Three Coulomb attractions of strengths 2, 2 and 3 between masses 1, 6 and 6

In the 3D continuum (ħ = 1), three particles with masses 1, 6 and 6 have
H = p₁²/2 + p₂²/12 + p₃²/12 − 2/r₁₂ − 2/r₁₃ − 3/r₂₃.
E is the bottom of the spectrum at zero total momentum, with no exchange symmetry imposed.

Final and intermediate bounds are rounded outwards (lower ones down, upper ones up), with their coefficients rounded in the safe direction. Gaps come from the printed bounds.

1. Pairs. If the momentum k is conjugate to a separation r, then ak² − g/r is a hydrogen atom, so at least −g²/(4a). A sum of such terms is at least the sum of their minima. If each particle splits its kinetic energy equally among its pairs, they get a = 7/24, 7/24, 1/12, and E ≥ −(2·4/(7/24) + 9/(1/12))/4 = −237/7 ≥ −33.86.

2. Pairs at zero total momentum. Each of these momenta is conjugate to its pair's separation, and is squared using p₁ + p₂ + p₃ = 0:
k₁₂ = 0.93p₁ − 0.07p₂, k₁₂² = 0.93p₁² + 0.07p₂² − 0.0651p₃²
k₁₃ = 0.93p₁ − 0.07p₃, k₁₃² = 0.93p₁² − 0.0651p₂² + 0.07p₃²
k₂₃ = p₂/2 − p₃/2, k₂₃² = −p₁²/4 + p₂²/2 + p₃²/2
The kinetic energy is at least 0.29k₁₂² + 0.29k₁₃² + 0.163k₂₃², term by term:
p₁²: 0.93·0.29 + 0.93·0.29 − (1/4)·0.163 ≤ 1/2
p₂²: 0.07·0.29 − 0.0651·0.29 + (1/2)·0.163 ≤ 1/12
p₃²: −0.0651·0.29 + 0.07·0.29 + (1/2)·0.163 ≤ 1/12
So E ≥ −(2·4/0.29 + 9/0.163)/4 ≥ −20.71.

3. Local energy. The positive ψ = exp(−12r₁₂/7 − 12r₁₃/7 − 9r₂₃) cancels every 1/r, and by Barta's inequality E is at least the least value of
Hψ/ψ = −12/7 − 12/7 − 27/2 − (144/49)·cos θ₁ − (18/7)·cos θ₂ − (18/7)·cos θ₃,
where θᵢ is the triangle's angle at i. With unit vectors eᵢ along the opposite sides, taken round the triangle, Σ wᵢ cos θᵢ = w₁w₂w₃(Σ 1/wᵢ² − |Σ eᵢ/wᵢ|²)/2. Dropping the square leaves ((144/49)·(18/7)/(18/7) + (144/49)·(18/7)/(18/7) + (18/7)·(18/7)/(144/49))/2 = 1593/392. So E ≥ −21.00.

4. A trial state. Any state's mean energy bounds E from above. Put r₁₂ = x + y, r₁₃ = x + z, r₂₃ = y + z, with volume r₁₂r₁₃r₂₃ dx dy dz. For the weight exp(−αx − βy − γz), let Π = αβγ. In units of 1/Π³, the overlap (the integral of 1) is 2(α + β + γ)(αβ + αγ + βγ) − 4Π, and the integral of 1/r₁₂ is 2α²β² + (α + β + γ)Π. By parts, ψ = e^(−F) has ⟨p²⟩ = ⟨∇²F⟩/2. Take ψ = exp(−r₁₂/2 − r₁₃/2 − 5r₂₃/2).
ψ² has (α, β, γ) = (2, 6, 6), Π = 72 and overlap 2·14·60 − 4·72 = 1392. 1/r₁₂ gives 2·12² + 1008 = 1296, 1/r₁₃ gives 2·12² + 1008 = 1296 and 1/r₂₃ gives 2·36² + 1008 = 3600.
Then p₁² gives (1/2)·1296 + (1/2)·1296 = 1296, p₂² gives (1/2)·1296 + (5/2)·3600 = 9648 and p₃² gives (1/2)·1296 + (5/2)·3600 = 9648. The kinetic energy is (1/2)·1296 + (1/12)·9648 + (1/12)·9648 = 2256 and the net attraction is 2·1296 + 2·1296 + 3·3600 = 15984.
Multiplying the exponents by λ gives ⟨H⟩ ≤ 1.6207λ² − 11.482λ. At λ ≈ 3.542, E ≤ −11.482²/(4·1.6207) ≤ −20.33.

Result: −20.71 ≤ E ≤ −20.33. Relative to the trial state's total binding, 20.33, the gaps are 66.6% (equal shares), 1.9% (tuned shares) and 3.3% (local energy). A large basis gives −20.34 (uncertified), 0.37 above the lower bound and 0.01 below the upper.

Since ⟨k²⟩ ≥ ⟨1/r⟩², step 2 also shows that the true ground state has Σ a(⟨1/r⟩ − g/(2a))² ≤ 20.71 − 20.33 = 0.38. Hence
⟨1/r₁₂⟩ lies within √(0.38/0.29) of 2/(2·0.29), so between 2.30 and 4.60; the trial state has 3.30.
⟨1/r₁₃⟩ lies within √(0.38/0.29) of 2/(2·0.29), so between 2.30 and 4.60; the trial state has 3.30.
⟨1/r₂₃⟩ lies within √(0.38/0.163) of 3/(2·0.163), so between 7.67 and 10.73; the trial state has 9.16.

Second case. Three particles with masses 1, 6 and 6 have
H = p₁²/2 + p₂²/12 + p₃²/12 − 2/r₁₂ − 4/r₁₃ − 1/r₂₃.

1. Pairs. If each particle splits its kinetic energy equally among its pairs, they get a = 7/24, 7/24, 1/12, and E ≥ −(4/(7/24) + 16/(7/24) + 1/(1/12))/4 = −141/7 ≥ −20.15.

2. Pairs at zero total momentum.
k₁₂ = 0.6p₁ − 0.4p₂, k₁₂² = 0.6p₁² + 0.4p₂² − 0.24p₃²
k₁₃ = 3p₁/4 − p₃/4, k₁₃² = 3p₁²/4 − 3p₂²/16 + p₃²/4
k₂₃ = 2p₂/3 − p₃/3, k₂₃² = −2p₁²/9 + 2p₂²/3 + p₃²/3
The kinetic energy is at least 0.275k₁₂² + 0.474k₁₃² + 0.0925k₂₃², term by term:
p₁²: 0.6·0.275 + (3/4)·0.474 − (2/9)·0.0925 ≤ 1/2
p₂²: 0.4·0.275 − (3/16)·0.474 + (2/3)·0.0925 ≤ 1/12
p₃²: −0.24·0.275 + (1/4)·0.474 + (1/3)·0.0925 = 1/12
So E ≥ −(4/0.275 + 16/0.474 + 1/0.0925)/4 ≥ −14.78.

3. Local energy. The positive ψ = exp(−12r₁₂/7 − 24r₁₃/7 − 3r₂₃) cancels every 1/r, and by Barta's inequality E is at least the least value of
Hψ/ψ = −12/7 − 48/7 − 3/2 − (288/49)·cos θ₁ − (6/7)·cos θ₂ − (12/7)·cos θ₃,
where θᵢ is the triangle's angle at i. With unit vectors eᵢ along the opposite sides, taken round the triangle, Σ wᵢ cos θᵢ = w₁w₂w₃(Σ 1/wᵢ² − |Σ eᵢ/wᵢ|²)/2. Here that vector's length is at least 7/6 − 49/288 − 7/12 ≥ 0, so the cosine terms are largest on a line with particle 2 in the middle, where they give 288/49 + 12/7 − 6/7 = 330/49. So E ≥ −16.81.

4. A trial state. Take ψ = exp(−r₁₂ − 2r₁₃ − 5r₂₃/2).
ψ² has (α, β, γ) = (6, 7, 9), Π = 378 and overlap 2·22·159 − 4·378 = 5484. 1/r₁₂ gives 2·42² + 8316 = 11844, 1/r₁₃ gives 2·54² + 8316 = 14148 and 1/r₂₃ gives 2·63² + 8316 = 16254.
Then p₁² gives 11844 + 2·14148 = 40140, p₂² gives 11844 + (5/2)·16254 = 52479 and p₃² gives 2·14148 + (5/2)·16254 = 68931. The kinetic energy is (1/2)·40140 + (1/12)·52479 + (1/12)·68931 = 60375/2 and the net attraction is 2·11844 + 4·14148 + 16254 = 96534.
Multiplying the exponents by λ gives ⟨H⟩ ≤ 5.5047λ² − 17.602λ. At λ ≈ 1.599, E ≤ −17.602²/(4·5.5047) ≤ −14.07.

Result: −14.78 ≤ E ≤ −14.07. Relative to the trial state's total binding, 14.07, the gaps are 43.2% (equal shares), 5.0% (tuned shares) and 19.5% (local energy). A large basis gives −14.13 (uncertified).

Since ⟨k²⟩ ≥ ⟨1/r⟩², step 2 also shows that the true ground state has Σ a(⟨1/r⟩ − g/(2a))² ≤ 14.78 − 14.07 = 0.71. Hence
⟨1/r₁₂⟩ lies within √(0.71/0.275) of 2/(2·0.275), so between 2.02 and 5.25; the trial state has 3.45.
⟨1/r₁₃⟩ lies within √(0.71/0.474) of 4/(2·0.474), so between 2.99 and 5.45; the trial state has 4.13.
⟨1/r₂₃⟩ lies within √(0.71/0.0925) of 1/(2·0.0925), so between 2.63 and 8.18; the trial state has 4.74.

Third case. Three particles with masses 1, 6 and 6 have
H = p₁²/2 + p₂²/12 + p₃²/12 − 2/r₁₂ − 6/r₁₃ − 3/r₂₃.

1. Pairs. If each particle splits its kinetic energy equally among its pairs, they get a = 7/24, 7/24, 1/12, and E ≥ −(4/(7/24) + 36/(7/24) + 9/(1/12))/4 = −429/7 ≥ −61.29.

2. Pairs at zero total momentum.
k₁₂ = 3p₁/4 − p₂/4, k₁₂² = 3p₁²/4 + p₂²/4 − 3p₃²/16
k₁₃ = 7p₁/8 − p₃/8, k₁₃² = 7p₁²/8 − 7p₂²/64 + p₃²/8
k₂₃ = 0.6p₂ − 0.4p₃, k₂₃² = −0.24p₁² + 0.6p₂² + 0.4p₃²
The kinetic energy is at least 0.178k₁₂² + 0.459k₁₃² + 0.148k₂₃², term by term:
p₁²: (3/4)·0.178 + (7/8)·0.459 − 0.24·0.148 ≤ 1/2
p₂²: (1/4)·0.178 − (7/64)·0.459 + 0.6·0.148 ≤ 1/12
p₃²: −(3/16)·0.178 + (1/8)·0.459 + 0.4·0.148 ≤ 1/12
So E ≥ −(4/0.178 + 36/0.459 + 9/0.148)/4 ≥ −40.43.

3. Local energy. The positive ψ = exp(−12r₁₂/7 − 36r₁₃/7 − 9r₂₃) cancels every 1/r, and by Barta's inequality E is at least the least value of
Hψ/ψ = −12/7 − 108/7 − 27/2 − (432/49)·cos θ₁ − (18/7)·cos θ₂ − (54/7)·cos θ₃,
where θᵢ is the triangle's angle at i. With unit vectors eᵢ along the opposite sides, taken round the triangle, Σ wᵢ cos θᵢ = w₁w₂w₃(Σ 1/wᵢ² − |Σ eᵢ/wᵢ|²)/2. Here that vector's length is at least 7/18 − 49/432 − 7/54 ≥ 0, so the cosine terms are largest on a line with particle 2 in the middle, where they give 432/49 + 54/7 − 18/7 = 684/49. So E ≥ −44.61.

4. A trial state. Take ψ = exp(−r₁₂/2 − r₁₃ − 2r₂₃).
ψ² has (α, β, γ) = (3, 5, 6), Π = 90 and overlap 2·14·63 − 4·90 = 1404. 1/r₁₂ gives 2·15² + 1260 = 1710, 1/r₁₃ gives 2·18² + 1260 = 1908 and 1/r₂₃ gives 2·30² + 1260 = 3060.
Then p₁² gives (1/2)·1710 + 1908 = 2763, p₂² gives (1/2)·1710 + 2·3060 = 6975 and p₃² gives 1908 + 2·3060 = 8028. The kinetic energy is (1/2)·2763 + (1/12)·6975 + (1/12)·8028 = 10527/4 and the net attraction is 2·1710 + 6·1908 + 3·3060 = 24048.
Multiplying the exponents by λ gives ⟨H⟩ ≤ 1.8745λ² − 17.128λ. At λ ≈ 4.569, E ≤ −17.128²/(4·1.8745) ≤ −39.12.

Result: −40.43 ≤ E ≤ −39.12. Relative to the trial state's total binding, 39.12, the gaps are 56.7% (equal shares), 3.3% (tuned shares) and 14.0% (local energy). A large basis gives −39.19 (uncertified).

Since ⟨k²⟩ ≥ ⟨1/r⟩², step 2 also shows that the true ground state has Σ a(⟨1/r⟩ − g/(2a))² ≤ 40.43 − 39.12 = 1.31. Hence
⟨1/r₁₂⟩ lies within √(1.31/0.178) of 2/(2·0.178), so between 2.90 and 8.34; the trial state has 5.56.
⟨1/r₁₃⟩ lies within √(1.31/0.459) of 6/(2·0.459), so between 4.84 and 8.23; the trial state has 6.21.
⟨1/r₂₃⟩ lies within √(1.31/0.148) of 3/(2·0.148), so between 7.1 and 13.2; the trial state has 9.96.